Weighted clusters for the spin-1/2 Heisenberg model on the bilayer kagome lattice, J = (1, 0.5)

Spins 1/2 sit on the infinite bilayer kagome lattice. Its 2D cell has six sites (A1 to A6), and A2(0,1) is A2 shifted by (0,1) cells. Each cell's 15 bonds form two symmetry classes:
class 1, J₁ = 1: A1–A2, A1–A2(0,1), A1–A3, A1–A3(−1,1), A2–A3, A2–A3(−1,0), A4–A5, A4–A5(−1,1), A4–A6, A4–A6(0,1), A5–A6, A5–A6(1,0) (in a layer, making separate nets)
class 2, J₂ = 0.5: A1–A4, A2–A6, A3–A5 (rungs, making dimers)
H = Σ J Sᵢ·Sⱼ counts each bond once, with ħ = 1. Bound the ground-state energy per site, e.

Bounds are rounded outwards (lower ones down, upper ones up), and a tiny safety margin can shift even round values. Unless stated otherwise, gaps and percentages come from the printed numbers.

Let c₁, c₂ be the means of ⟨S·S⟩ over each class. Then e = 2c₁ + 0.25 c₂. Adding angular momenta shows 4c₁ + c₂ ≥ −7/4 on a five-arm star (A1, A2, A3, A4, A2(0,1), A3(−1,1)) and 3c₁ ≥ −3/4 on a triangle (A1, A2, A3). Multiplying by 0.25 and 1/3 and summing gives e ≥ −0.6875.

Any state bounds e from above. These repeat a unit along the given cell vectors, perhaps with commuting or disjoint gates on top, so that interval arithmetic can evaluate them on the infinite lattice.
optimized unit | repeated by | e ≤
six unentangled spins | (1,0) (0,1) | −0.3125 + 10⁻⁶
six spins with 15 commuting gates exp(−iθSᶻSᶻ), one a bond, in local axes | (1,0) (0,1) | −0.4298
one 12-site cluster | (1,0) (1,−2) | −0.4259
one 12-site cluster joined by two 4-site gates | (1,0) (1,−2) | −0.4540

For Anderson's cluster bound, spread one cell's total couplings, 12 for c₁ and 1.5 for c₂, over the matching terms in a cluster, to make an operator W. Averaged over its symmetry copies, ⟨W⟩ = 6e in the ground state, so e ≥ λ/6 for its lowest eigenvalue λ. The weights can be tuned, and other terms added with weights that cancel over equivalent places, since neither changes that average. These are six of 43 clusters tried with tuned weights, each the best trade-off of bound and simplicity in its size range, except V, picked as a weaker contrast:
I, A1 with four of its five neighbours: A1, A2, A3, A2(0,1), A4
II, A1 with its five neighbours: A1, A4, A2, A3, A2(0,1), A3(−1,1)
III, a class-1 triangle with eight of its nine neighbours: A1, A2, A3, A4, A5, A1(1,−1), A3(−1,1), A2(1,0), A2(0,1), A1(0,−1), A3(−1,0)
IV, a class-1 triangle with its nine neighbours: A1, A2, A3, A4, A5, A6, A1(0,−1), A2(1,0), A2(0,1), A3(−1,0), A1(1,−1), A3(−1,1)
V, a class-1 hexagon with six of its twelve neighbours: A1, A3, A2(1,0), A1(1,0), A3(0,1), A2(0,1), A4, A5, A4(1,0), A5(0,1), A6(1,0), A6(0,1)
VI, a square with its ten neighbours: A1, A2, A6, A4, A3, A5, A3(−1,0), A5(−1,0), A3(−1,1), A5(−1,1), A1(0,−1), A2(0,1), A4(0,−1), A6(0,1)

The table has certified lower bounds on e, with the number of free weights in brackets. The gap is from a row's best bound to the best trial state's energy, relative to that energy's magnitude, 0.4540.
cluster | sites | bonds by class | equal weights | tuned weights | added pair terms | added four-site terms | gap | seconds
I | 5 | 4+1 | −0.7791 | −0.5954 (3) | −0.5871 (5) | −0.5822 (8) | 28% | <0.1
II | 6 | 6+1 | −0.6876 | −0.5467 (1) | none free | none free | 20% | <0.1
III | 11 | 13+2 | −0.6380 | −0.5313 (7) | −0.5299 (20) | not run | 17% | 0.4
IV | 12 | 15+3 | −0.6209 | −0.5303 (3) | −0.5292 (4) | −0.5219 (22) | 15% | 1
V | 12 | 12+6 | −0.9497 | none free | none free | none free | 109% | <0.1
VI | 14 | 18+7 | −0.5755 | −0.5266 (7) | −0.5225 (15) | not run | 15% | 2
On IV, tuned weights close 54% of the gap from −0.6209, added pair terms 0.66% and added four-site terms 4.4%. The 11 sites of III beat the 12 of V by 0.4198.

Number the sites of VI from 1 to 14. Each row's terms share its weight evenly.
for | terms | equal weight | mean in a ground state of that W | tuned weight
c₁ | 1–2, 3–4 | 4/3 | −0.112 | 2.38
c₁ | 1–5, 2–5, 3–6, 4–6 | 8/3 | −0.300 | 3.51
c₁ | 1–9, 2–7, 3–8, 4–10 | 8/3 | −0.114 | 2.4
c₁ | 1–12, 2–11, 3–13, 4–14 | 8/3 | −0.114 | 2.4
c₁ | 7–11, 8–13, 9–12, 10–14 | 8/3 | −0.494 | 1.31
c₂ | 1–4, 2–3 | 3/7 | −0.406 | 1.6
c₂ | 5–6 | 3/14 | −0.397 | −0.12
c₂ | 7–8, 9–10 | 3/7 | −0.367 | 0.01
c₂ | 11–13, 12–14 | 3/7 | −0.367 | 0.01
Equal weights let c₁ be −0.494 on 7–11 but −0.112 on the equivalent 1–2. Tuning gives these two terms the weights 0.33 and 1.2, and both means become −0.217 in a mixture of the tuned W's lowest states. For total Sᶻ = 0, 1, 2, 3, 4, W's lowest levels are −3.1596, −3.1595, −3.1213, −3.0410, −2.6385, and no other sector goes below the least of them. With these rounded weights, interval Cholesky factorization proves W ≥ −3.1596, so e ≥ −0.5266.

That optimum still tells apart operators that the lattice makes equivalent. Added terms equalize the sets (a), (b) and (c) in turn, each the best of up to four tried, using six of the eight further free weights.
set | added terms | mean just before its turn | weight
(a) | S·S on 1–3, 2–4 | 0.110 | 0.721
(a) | S·S on 1–6, 2–6, 3–5, 4–5 | 0.103 | 0.186
(a) | S·S on 1–10, 2–8, 3–7, 4–9 | 0.119 | −0.246
(a) | S·S on 1–14, 2–13, 3–11, 4–12 | 0.119 | −0.287
(a) | S·S on 7–13, 8–11, 9–14, 10–12 | −0.004 | −0.374
(b) | S·S on 1–7, 2–9, 3–10, 4–8 | 0.069 | 0.079
(b) | S·S on 5–11, 5–12, 6–13, 6–14 | 0.030 | −0.079
(c) | S·S on 1–8, 2–10, 3–9, 4–7 | −0.051 | 0.083
(c) | S·S on 5–13, 5–14, 6–11, 6–12 | −0.088 | −0.083
The nine earlier weights are now 2.591, 3.329, 2.439, 2.433, 1.208, 1.794, −0.068, −0.108, −0.118. With this rounding, W ≥ −3.1354, so e ≥ −0.5226, a gain of 0.004. With unrounded weights, the three steps bring 90%, 4% and 6% of the gain. The table's −0.5225 comes from a separate certificate, with all 15 free weights tuned to seven decimals.

The best lower bound is the table's entry for IV with added four-site terms, whose certificate isn't printed. So −0.5219 ≤ e ≤ −0.4540, which is 0.1415 to 0.2094 below the unentangled state's −0.3125. Diagonalizing 18 sites with periods (1,1) (1,−2) gives an uncertified −0.5084.
uncertified mean | optimum of cluster IV | best trial state | difference × coefficient in e
c₁ | −0.2127 | −0.1871 | 0.0512
c₂ | −0.3860 | −0.3198 | 0.0166
The last column adds up to 0.0678, which differs from cluster IV's gap of 0.0679 owing to rounding.

Retuning cluster IV, without added terms, at other values of J₂ gives these bounds, beside its uncertified means:
J₂ | e ≥ | c₁ | c₂
−0.1 | −0.4793 | −0.24 | 0.15
0.1 | −0.4772 | −0.24 | −0.12
0.3 | −0.4961 | −0.23 | −0.26
0.7 | −0.5729 | −0.21 | −0.45
0.9 | −0.6192 | −0.20 | −0.48
1.3 | −0.7218 | −0.18 | −0.54
Used as a trial state at another J₂, the original ground state has energy e + (0.5 c₂)(J₂ − 0.5), which can't be below that row's bound. Since e ≤ −0.4540, J₂ = 1.3 gives c₂ ≥ (−0.7218 + 0.4540)/0.4 ≥ −0.670 and J₂ = −0.1 gives c₂ ≤ (−0.4793 + 0.4540)/(−0.3) ≤ 0.085.